Bose–Hubbard model on the hexagonal diamond lattice at filling 1

Each site of the infinite hexagonal diamond lattice (puckered honeycomb layers, joined by axial bonds) holds any number of bosons, n = b†b. A site has 3 layer bonds and 1 axial bond.
H = −Σ_layer K_ij − Σ_axial K_ij + Σ u_i, with K_ij = b_i†b_j + h.c. and u = (3/2)n(n − 1).
Bound e, the lowest energy per site at mean density ⟨n⟩ = 1.

Bounds and percentage ranges are rounded outwards (lower ends down, upper ends up). Gaps and other percentages come from the printed numbers.

Anderson's bound writes H as a sum of overlapping cluster Hamiltonians h, each at least its lowest level. A chemical potential handles the density: replacing u by v = u + 1.3n shifts e by 1.3. Each h conserves N = Σ n, so small N can be diagonalized (levels at or near the minimum are rounded down, to certified floors). For the tail of large N, h is bounded by a sum of one-site floors, since ±K_ij ≤ n_i + n_j.
A layer bond has h = −K₁₂ + ¼(v₁ + v₂). On |1, 1⟩, |2, 0⟩ (symmetrized) it is [0.65, −2; −2, 1.4]. For N = 0…4 the lowest levels are 0, −0.675, −1.0099, −0.987, −0.602. For whole n the floor is 0.375n² − 1.05n ≥ 0.7n − 2 on each end, so h ≥ 0.7N − 4, which is at least −0.5 from N = 5 on.
An axial bond has the same h as a layer bond.
So e ≥ −1.3 + 3/2 × (−1.0099) + 1/2 × (−1.0099) ≥ −3.320.

For the star of bonds around a site, let h be 0.59u + 0.75n at the centre, plus the mean of 0.31u + 0.85n − 1.5K over its 3 layer neighbours, plus 0.1u + 0.28n − 0.5K for its axial neighbour. For N = 0…10 the lowest levels are 0, −0.511, −0.827, −1.021, −1.116, −1.1212, −1.042, −0.88, −0.638, −0.317, 0.082. For whole n the floor is 0.885n² − 2.135n ≥ 0.39n − 1.64 on the centre, 0.155n² − (223/600)n ≥ 0.39n − 271/300 on each of 3 tips and 0.15n² − 0.37n ≥ 0.39n − 0.93 on one tip, so h ≥ 0.39N − 5.28, which is at least −0.99 from N = 11 on. The stars add up to H with u replaced by u + 1.88n, so e ≥ −1.88 − 1.1212 ≥ −3.002.

Trial states bound e from above. The best Gutzwiller product of one-site states that was found has probabilities P(0), P(1), … ≈ 0.282, 0.476, 0.205, 0.034, 0.003, <0.001, … with |⟨b⟩| = 0.97. From its unrounded amplitudes, on-site energy 0.976 and hopping −3.793 give e ≤ −2.817. Products of clusters of 2 sites, holding all the axial bonds, give −2.825. Those of 4 sites, holding 1/3 of the layer bonds and 1/2 of the axial bonds, give −2.830.

In the table, a cluster's bonds first have equal weights within a class, each with its share of its ends. Then each u, n and bond gets its own weight. The chemical potential is optimized for every entry. Sectors up to the listed N are certified one by one, on symmetric states, which hold the lowest level by Perron–Frobenius. Gaps from the reweighted bounds to −2.830 are relative to T = 3.79, the size of the hopping energy in the cluster product.
clusters | sites | N ≤ | states in the largest sector | e ≥ (equal) | e ≥ (reweighted) | gap | seconds
bonds | 2, 2 | 24 | 13 | −3.320 | −3.320 | 13% | 0.1
stars | 5 | 13 | 564 | −3.005 | −3.002 | 4.5% | 0.3
hexagons | 6, 6 | 15 | 3936 | −3.008 | −3.006 | 4.6% | 1

Once averaged over the lattice's symmetries, a state has the same ⟨n⟩, ⟨u⟩ and ⟨K⟩ throughout each class, and reweighting exploits that. The optimum of the equally weighted stars has these uncertified averages:
part | averages | its best share of the class's u or K
α: 1 site of degree 4 | ⟨n⟩ = 1.00, ⟨u⟩ = 0.882 | 0.59
β: 3 sites of degree 1 | ⟨n⟩ = 1.00, ⟨u⟩ = 0.806 | 0.31
γ: 1 site of degree 1 | ⟨n⟩ = 1.00, ⟨u⟩ = 0.806 | 0.10
3 layer bonds α–β | ⟨K⟩ = 1.92 | 1.00
1 axial bond α–γ | ⟨K⟩ = 1.92 | 1.00
After reweighting, ⟨u⟩ = 0.849 on sites, ⟨K⟩ = 1.92 on layer bonds and ⟨K⟩ = 1.92 on axial bonds. Leaving the weights of n or of u unoptimized gives −3.002 or −3.005. With all weights free, also making equivalent sites agree on every P(n) up to n = 4 adds nothing visible. At the reweighted optimum (−3.002) the 5-site cluster has N = 5, and P(n) ≈ 0.256, 0.512, 0.207, 0.024, 0.001, <0.001, … on a site of degree 4, against 0.279, 0.480, 0.205, 0.033, 0.003, <0.001, … in the cluster product. Thus −3.002 ≤ e ≤ −2.830, and the Gutzwiller bound is too high by 0.34% to 4.9% of T.

With the hopping scaled by s, using reweighted stars:
s | e ≥ | Gutzwiller e ≤ | its largest |⟨b⟩|
1/4 | −0.315 | −0.201 | 0.80
1/2 | −1.129 | −0.983 | 0.93
3/4 | −2.049 | −1.880 | 0.96
5/4 | −3.970 | −3.773 | 0.98
3/2 | −4.948 | −4.740 | 0.99
2 | −6.917 | −6.695 | 0.99
As e is concave in s, the true hopping energy at s = 1 is at least (−6.917 + 2.83)/1 = −4.087 and at most (−2.83 + 1.129)/0.5 = −3.402.